The saturation field of the Hubbard model on the square lattice with diagonal bonds

Spin-½ electrons move on an infinite two-dimensional lattice. The bond vectors, in the lattice basis, are of two types:
  α (sides): (1,0), (0,1), with t = 1
  β (diagonals): (1,1), (1,−1), with t = 0.25
Each site has eight bonds.

  H = −Σ_bonds t T_ij + Σ_sites U d_i,

with T_ij = Σ_σ (c†_iσ c_jσ + h.c.), n_i = n_i↑ + n_i↓ and d_i = n_i↑ n_i↓. Here U = 10. There is n = 1 electron per site. A field adds −ω times the total Sᶻ. What is the least ω = ω_c at which the state with all spins up is a ground state?

Bounds are rounded outwards (lower ones down, upper ones up), and Lanczos's values of Δ up; a tiny safety margin can shift even round values. Percentages come from the printed bounds.

A lower bound on ω_c. The polarized state cannot hop, and is an eigenstate of H with energy 0 per site. If one flipped spin changes H by Δ, a dilute gas of them wins for ω < −Δ. Apply S⁻_i, summed over the cells R with phase exp(ik·R) at k = (π, π). Lanczos's recursion from this state has the diagonal elements 0, 10, 10, 10, 10 and squared couplings 16, 20, 15.2, 1636/95. Two vectors give Δ = 5 − √(25 + 16) ≤ −1.4031, and further ones −1.6169, −1.6472 and −1.6522.
A larger basis has every configuration, up to translation, that H reaches in a few steps from a flip within one site. With 121 of them, the lowest Δ is about 0.000 at k = (0, 0), −0.452 at (0, π/2), −0.909 at (0, π), −0.444 at (π/3, π/3), −1.278 at (2π/3, 2π/3), −1.288 at (π, π/2) and −1.653 at (π, π). At k = (π, π) the proved bounds are:
steps | configurations | ω_c is at least
1 | 9 | 1.5705
2 | 25 | 1.6478
3 | 49 | 1.6528
4 | 81 | 1.6532
Going on to 625 configurations adds nothing at this precision.
The flip can also fall apart. A hole at k = (π, π) changes H by at most −3.0000, and a distant down electron at k = (0, 0) by at most 5.0000, which together prove nothing.

An upper bound. Spread the terms of one cell of H − ωSᶻ − μ Σ n_i over equivalent places in a cluster operator h, or in several (I, II, …). The whole is then a positive sum of symmetric copies of these, so if all spins up is lowest in each, it is an exact ground state. The table has the least ω for which this was proved, with each type of term's total shared equally and with the shares optimized. In equal sharing, each of several clusters counts once for every symmetric copy that it has per cell. Sites are named by position, so 10 is the site at (1,0).
row | sites | bonds | equal weights | optimized | excess over 1.6532 | seconds
(a) | 00 01; 01 10 | 1α; 1β | 11.764 | 6.181 | 274% | <0.1
(b) | 00 01 10 | 2α 1β | 4.221 | 3.437 | 108% | <0.1
(c) | 00 01 10 11 | 4α 2β | 3.028 | 3.028 | 83% | <0.1
(d) | 00 01 02 10 11 | 5α 3β | 3.356 | 2.629 | 59% | 0.5
(e) | 00 01 02 10 11 12 | 7α 4β | 2.901 | 2.443 | 48% | 0.7
(f) | 01 02 10 11 12 20 21 | 8α 6β | 3.201 | 2.245 | 36% | 3
(g) | 00 01 02 10 11 12 21 | 8α 6β | 3.299 | 2.222 | 34% | 4

Row (a), with sites numbered from 1 as listed, has bonds α 12 in I and β 12 in II. At ω = 6.19 and μ = 2.632, take
  h on I = −2 T_12 + 8(d_1 + d_2)/2 − 1.621(n_1 + n_2)/2 − 4.949(Sᶻ_1 + Sᶻ_2)/2.
  h on II = −0.5 T_12 + 2(d_1 + d_2)/2 − 1.011(n_1 + n_2)/2 − 1.241(Sᶻ_1 + Sᶻ_2)/2.
All spins up has −4.0955 and −1.6315. With Sᶻ lower by ½, 1, 3/2, … the lowest levels exceed that by about 0.05, 0.002, 2.52, 4.95 on I; 0.30, 0.002, 0.93, 1.24 on II. So ω_c ≤ 6.19. The table's 6.181 has a separate certificate, not shown, with less rounded coefficients.

Row (b) has bonds α 12 13, β 23. At ω = 3.44 and μ = 4.181, take
  h = −2(T_12 + T_13)/2 − 0.5 T_23 + 7.02 d_1 + 2.98(d_2 + d_3)/2 − 3.439 n_1 − 0.742(n_2 + n_3)/2 − 1.605 Sᶻ_1 − 1.835(Sᶻ_2 + Sᶻ_3)/2.
All spins up has −5.901. The levels exceed that by about 0.33, 0.001, 0.02, 0.80, 2.85, 3.44. So ω_c ≤ 3.44. The table's 3.437 has a separate certificate.

Row (d) has bonds α 12 14 23 25 45, β 15 24 35. At ω = 2.64 and μ = 4.426, take
  h = −0.635 T_12 − 0.11 T_14 − 0.509 T_23 − 0.636 T_25 − 0.11 T_45 − 0.299 T_15 − 0.1 T_24 − 0.101 T_35 + 1.568 d_1 + 6.367 d_2 + 0.557 d_3 − 0.069 d_4 + 1.577 d_5 − 0.569 n_1 − 3.17 n_2 − 0.263 n_3 + 0.05 n_4 − 0.474 n_5 − 0.495 Sᶻ_1 − 1.171 Sᶻ_2 − 0.333 Sᶻ_3 − 0.148 Sᶻ_4 − 0.493 Sᶻ_5.
All spins up has −5.746. The levels exceed that by about 0.0007, 0.002, 0.003, 0.12, 0.19, 0.36, 0.70, 0.88, 2.40, 2.64. So ω_c ≤ 2.64. The table's 2.629 has a separate certificate.

Row (e) has bonds α 12 14 23 25 36 45 56, β 15 24 26 35. At ω = 2.45 and μ = 5, take
  h = −1.24(T_12 + T_23 + T_45 + T_56)/4 − 0.118(T_14 + T_36)/2 − 0.642 T_25 − 0.5(T_15 + T_24 + T_26 + T_35)/4 + 1.981(d_1 + d_3 + d_4 + d_6)/4 + 8.019(d_2 + d_5)/2 − 1.147(n_1 + n_3 + n_4 + n_6)/4 − 3.853(n_2 + n_5)/2 − 0.902(Sᶻ_1 + Sᶻ_3 + Sᶻ_4 + Sᶻ_6)/4 − 1.548(Sᶻ_2 + Sᶻ_5)/2.
All spins up has −6.225. The levels exceed that by about 0.05, 0.001, 0.17, 0.12, 0.33, 0.29, 0.50, 0.49, 1.10, 1.11, 2.20, 2.45. So ω_c ≤ 2.45. The table's 2.443 has a separate certificate.

Row (g) is best, and equal weights reach only 2.901. Result: 1.6532 ≤ ω_c ≤ 2.222. So no larger complex can lie more than 0.5688 per flip below the best of the trial states. The upper bound comes from row (g), by a separate certificate that is not shown.